Moment hierarchy for the transverse-field Ising ferromagnet on a planar tiling (3⁸; 3².4; 3².4.3².4.3².4.3².4), J = (−0.5, −1, −1), h = 2

Spins 1/2 with Pauli matrices X, Y, Z sit on an infinite planar tiling with the polygons (3⁸; 3².4; 3².4.3².4.3².4.3².4) around its vertices. Its 2D cell has six sites (A, B, C1 to C4), and B(1,0) is B shifted by (1,0) cells. Each cell's 16 bonds form three symmetry classes:
class 1, J₁ = −0.5: A–B, A–B(1,0), A–B(0,−1), A–B(1,−1) (making a connected net)
class 2, J₂ = −1: A–C1, A–C1(1,0), A–C2, A–C2(1,0), A–C3, A–C3(0,−1), A–C4, A–C4(0,−1) (making a connected net)
class 3, J₃ = −1: B–C1(0,1), B–C2, B–C3, B–C4(−1,0) (making four-arm stars)
H = Σ J ZᵢZⱼ − h Σ Xᵢ counts each bond once, with h = 2. Bound the ground-state energy per site, e.

Bounds and proved ranges are rounded outwards (lower ends down, upper ends up). Gaps and percentages come from the printed numbers.

Let z₁, z₂, z₃ be the means of ⟨ZZ⟩ over each class and x(A), x(B), x(C) those of ⟨X⟩ over each letter's sites. Then e = −(1/3)z₁ − (4/3)z₂ − (2/3)z₃ − (1/3)x(A) − (1/3)x(B) − (4/3)x(C). Squares give a first bound. Products are symmetrized, so that anticommuting strings cancel, and a string outside H is bounded by ±1.
Call A site 0 and B, B(1,0), B(0,−1), B(1,−1), C1, C2, C3, C4, C1(1,0), C2(1,0), C3(0,−1), C4(0,−1) sites 1 to 12, with T₁ = Z₀Z₁+Z₀Z₂+Z₀Z₃+Z₀Z₄, T₂ = Z₀Z₅+Z₀Z₆+Z₀Z₇+Z₀Z₈+Z₀Z₉+Z₀Z₁₀+Z₀Z₁₁+Z₀Z₁₂ and T₃ = X₀. For V = −1.7 + 0.2 T₁ + 0.1 T₂ + T₃,
  0 ≤ V² = 2.89 − 0.68 T₁ − 0.34 T₂ − 3.4 T₃ + 0.04 T₁² + 0.04 T₁T₂ + 0.4 T₁T₃ + 0.01 T₂² + 0.2 T₂T₃ + T₃².
On average T₁ = 4z₁, T₂ = 8z₂, T₃ = x(A), T₁² ≤ 16, T₁T₂ ≤ 24 + 8z₃, T₁T₃ = 0, T₂² ≤ 64, T₂T₃ = 0 and T₃² = 1, so −2.72 z₁ − 2.72 z₂ + 0.32 z₃ − 3.4 x(A) ≥ −6.13.
Call B site 0 and A, A(−1,0), A(0,1), A(−1,1), C2, C3, C1(0,1), C4(−1,0) sites 1 to 8, with T₁ = Z₀Z₁+Z₀Z₂+Z₀Z₃+Z₀Z₄, T₂ = Z₀Z₅+Z₀Z₆+Z₀Z₇+Z₀Z₈ and T₃ = X₀. For V = −1.6 + 0.3 T₁ + T₃,
  0 ≤ V² = 2.56 − 0.96 T₁ − 3.2 T₃ + 0.09 T₁² + 0.6 T₁T₃ + T₃².
On average T₁ = 4z₁, T₃ = x(B), T₁² ≤ 16, T₁T₃ = 0 and T₃² = 1, so −3.84 z₁ − 3.2 x(B) ≥ −5.
Call C1 site 0 and A, A(−1,0), B(0,−1) sites 1 to 3, with T₁ = Z₀Z₁+Z₀Z₂, T₂ = Z₀Z₃ and T₃ = X₀. For V = −1.6 + 0.4 T₁ + 0.5 T₂ + T₃,
  0 ≤ V² = 2.56 − 1.28 T₁ − 1.6 T₂ − 3.2 T₃ + 0.16 T₁² + 0.4 T₁T₂ + 0.8 T₁T₃ + 0.25 T₂² + T₂T₃ + T₃².
On average T₁ = 2z₂, T₂ = z₃, T₃ = x(C), T₁² ≤ 4, T₁T₂ = 2z₁, T₁T₃ = 0, T₂² = 1, T₂T₃ = 0 and T₃² = 1, so 0.8 z₁ − 2.56 z₂ − 1.6 z₃ − 3.2 x(C) ≥ −4.45.
Multiplying by 5/51, 5/48 and 5/12 and adding gives e ≥ −2.97599 + R, with the remainder R = −0.03138 z₃ (rounded away from zero). Since z₃ ≤ 1, R ≥ −0.03138. So e ≥ −3.0074.

Any state bounds e from above. These repeat a unit along the given cell vectors, perhaps with commuting or disjoint gates on top, so that interval arithmetic can evaluate them on the infinite lattice.
optimized unit | repeated by | e ≤
six unentangled spins | (1,0) (0,1) | −2.8365
six spins with 16 commuting gates exp(−iθSᶻSᶻ), one a bond, in local axes | (1,0) (0,1) | −2.8396
one 12-site cluster | (1,1) (1,−1) | −2.8388
one 12-site cluster joined by two 4-site gates | (1,1) (1,−1) | −2.8395

The matrix ⟨P†Q⟩ over any list of operators is positive semidefinite in every state. A ground state averaged over symmetries keeps its energy, so entries can be equated under translations and 8 point operations, and many vanish or coincide by spin symmetries and time reversal. Optimizing over the remaining entries, or moments, is a semidefinite program, whose dual certificate is verified in interval arithmetic. Lists are centred on A, B and C1, with 1 included, and reach is the sum of an operator's sites' distances from the centre, in bonds. For example, with A, B, C1, B(1,0) as sites 0 to 3, the matrix's real part includes
P \ Q | Z₀ | Z₁ | Z₂ | Z₃ | iY₀
Z₀ | 1 | z₁ | z₂ | z₁ | x(A)
Z₁ | z₁ | 1 | ⟨Z₁Z₂⟩ | ⟨Z₁Z₃⟩ | 0
Z₂ | z₂ | ⟨Z₁Z₂⟩ | 1 | ⟨Z₂Z₃⟩ | 0
Z₃ | z₁ | ⟨Z₁Z₃⟩ | ⟨Z₂Z₃⟩ | 1 | 0
iY₀ | x(A) | 0 | 0 | 0 | 1

rung | operators added (how many at each centre) | moments | e ≥ | relative gap to −2.8396 | seconds
1 | X, Y, Z to reach 1 (39+27+12); H's own bond strings to reach 1 (12+8+3) | 82 | −2.8751 | 1.3% | <0.1
2 | X, Y, Z to reach 2 (87+111+75); H's own bond strings to reach 2 (20+16+5) | 300 | −2.8618 | 0.78% | 0.1
3 | other Pauli strings on bonds to reach 2 (160+128+40) | 1229 | −2.8429 | 0.12% | 1
4 | X, Y, Z to reach 4 (315+363+303); H's own bond strings to reach 6 (156+144+119) | 4488 | −2.8414 | 0.063% | 37

Starting from rung 3's −2.8429, each group of operators is either dropped or extended by one shell, and the extensions' gains were used to choose rung 4:
operators | e ≥ if dropped | next reach (how many) | moments | e ≥ if extended
X, Y, Z | −2.8460 | 3 (219+183+156) | 2024 | −2.8421
H's own bond strings | −2.8430 | 3 (48+52+30) | 1590 | −2.8423
other Pauli strings on bonds | −2.8618 | not run | – | –
Dropping other Pauli strings on bonds costs most, 0.0189 or 573% of that rung's gap. Of the extensions that were run, that of X, Y, Z gains most, 0.0008 or 24% of that rung's gap.

Rung 4 raises the −3.0074 worked out above to −2.8414, with a separate certificate that isn't printed. So −2.8414 ≤ e ≤ −2.8396. Quantum Monte Carlo on 864 sites at temperature 1/10 gives an uncertified −2.8392 ± 0.0005, which is 0.0004 above the upper bound, but within its error of it. Minimizing and maximizing a mean under rung 3 and e ≤ −2.8396 bounds it too.
symmetry-averaged mean | rung 4, uncertified | best trial state | proved range
z₁ | 0.897 | 0.901 | 0.855 to 0.930
z₂ | 0.793 | 0.796 | 0.756 to 0.826
z₃ | 0.764 | 0.766 | not run
x(A) | 0.247 | 0.238 | not run
x(B) | 0.373 | 0.368 | not run
x(C) | 0.577 | 0.575 | 0.533 to 0.621
ZZ on A–C1(0,1) (2 steps) | 0.791 | not run | 0.750 to 0.824
ZZ on A–A(1,0) (2 steps) | 0.939 | not run | 0.896 to 0.967
ZZ on A–C1(0,−1) (3 steps) | 0.790 | not run | 0.749 to 0.825
ZZ on A–C1(−1,0) (3 steps) | 0.790 | not run | not run
ZZ on A–C1(0,2) (4 steps) | 0.790 | not run | not run

At other values of h, rung 3 and a state with commuting gates, its repeating unit and angles chosen afresh for each row, give these bounds, beside some of the rung's uncertified means:
h | e ≥ | e ≤ | relative gap | x(A) | x(B) | x(C) | ZZ on A–C1(0,1)
0.5 | −2.3666 | −2.3665 | 0.0042% | 0.05 | 0.08 | 0.16 | 0.98
1 | −2.4650 | −2.4646 | 0.016% | 0.11 | 0.17 | 0.32 | 0.94
1.5 | −2.6252 | −2.6240 | 0.046% | 0.17 | 0.27 | 0.46 | 0.88
2.5 | −3.1138 | −3.1066 | 0.23% | 0.35 | 0.49 | 0.68 | 0.68
3 | −3.4342 | −3.4210 | 0.39% | 0.46 | 0.60 | 0.77 | 0.56
4 | −4.2125 | −4.1826 | 0.71% | 0.73 | 0.82 | 0.91 | 0.26